Gap of a frustration-free condensate with 3 modes

N bosons with annihilators a, b, c have the Hamiltonian H/N, where H = B₁†B₁ + 3B₂†B₂ + B₃†B₃ + 3B₄†B₄ + 2B₅†B₅ + B₆†B₆ and
B₁ = a² − ab
B₂ = 2a² − ac
B₃ = 4a² − c²
B₄ = 2ab − bc
B₅ = 2b² − bc
B₆ = 4b² − c²
Bound the least nonzero level Δ as N → ∞.

All bounds are rounded outwards (lower ones down, upper ones up). The percentage width comes from the printed bounds.

H is a sum of positive terms hᵢⱼ, one for each pair of particles. On monomials in the creation operators it acts by differentiation, and is an integer matrix. Two particles: H = [[58,−1,−6,0,0,−8], [−2,13,0,0,−6,0], [−12,0,3,0,0,0], [0,0,0,48,−4,−8], [0,−6,0,−8,5,0], [−8,0,0,−8,0,4]] on a²,ab,ac,b²,bc,c². So a pair term has norm at most 60.541.

Upper bounds. A condensate φ on which every B vanishes has zero energy. Move one boson to an eigenvector of the weighted sum of ∇B∇Bᵀ/|φ|². That state is an eigenstate of H/N up to an error of order 1/√N, so each nonzero eigenvalue x is at least Δ. For example, by amplitudes a:b:c,
1:1:2 has [[89,−1,−44], [−1,73,−36], [−44,−36,40]]/6, x(3x² − 101x + 812) = 0, so Δ ≤ (101 − √457)/6 ≤ 13.271.

Lower bounds. H² sums products of pair terms that coincide (≥ 0), share one particle (T) or are disjoint (R ≥ 0). If T + tR ≥ κH for n particles and some fixed t, averaging over the n-subsets of N particles gives T + tR(n − 3)/(N − 3) ≥ κH(N − 2)/(n − 2). For large N the left side is at most H², so Δ ≥ κ/(n − 2). For n = 3, κ is the least generalized eigenvalue away from the zero mode. On the class of connected states on which H acts:
a³,a²b,a²c,ab²,abc,ac²,b³,b²c,bc²,c³: H = [[174,−2,−12,0,0,−8,0,0,0,0], [−6,84,0,−2,−12,0,0,0,−8,0], [−36,0,64,0,−1,−12,0,0,0,−24], [0,−2,0,74,−4,−8,0,−12,0,0], [0,−24,−2,−8,21,0,0,0,−12,0], [−24,0,−12,−8,0,10,0,0,0,0], [0,0,0,0,0,0,144,−8,−8,0], [0,0,0,−12,0,0,−24,58,−8,−24], [0,−8,0,0,−6,0,−24,−8,14,0], [0,0,−8,0,0,0,0,−8,0,12]], T = [[20406,−374,−2028,4,30,−832,0,0,16,288], [−1122,3508,72,−126,−730,48,0,76,−144,0], [−6084,72,1202,104,−14,36,0,128,0,−336], [12,−126,104,2906,−156,−256,144,−1368,144,288], [180,−1460,−28,−312,454,0,288,144,−108,0], [−2496,48,36,−256,0,194,0,96,0,0], [0,0,0,48,48,0,13920,−1128,−784,192], [0,76,128,−1368,72,96,−3384,1370,−24,−432], [48,−144,0,144,−54,0,−2352,−24,258,0], [288,0,−112,96,0,0,192,−144,0,96]], κ = −1.724
That proves nothing.

Lower bounds on Δ as n grows. Knabe's version uses only the n-particle gap ε and the pair term's norm, and the other columns are κ/(n − 2):
n | largest matrix | gap ε of H ≥ | Knabe (ε − 60.541)/(n − 2) | t = 0 | t = 1 | t = 100 | seconds
3 | 10 | 4.098 | none | fails (≈ −1.7) | fails (≈ −1.7) | fails (≈ −1.7) | 0.01
4 | 15 | 7.634 | none | fails (≈ −0.75) | fails (≈ −0.0080) | 11.2 | 0.02
5 | 21 | 12.14 | none | fails (≈ −0.13) | 1.19 | 12.51 | 0.02
7 | 36 | 24.23 | none | 0.575 | 2.91 | 13.01 | 0.03
10 | 66 | 50.39 | none | 1.08 | 4.91 | 13.15 | 0.04
15 | 136 | 116.1 | 4.27 | 1.45 | 7.77 | 13.209 | 0.09
25 | 351 | 288.7 | 9.91 | 1.76 | 10.6 | 13.238 | 0.5

So 13.238 ≤ Δ ≤ 13.271, a width of 0.25% of the upper bound. A worst state (uncertified) at n = 25, t = 100 has mean composition 17:19:64%, against 17:17:67% (100% in all before rounding) for the best condensate above.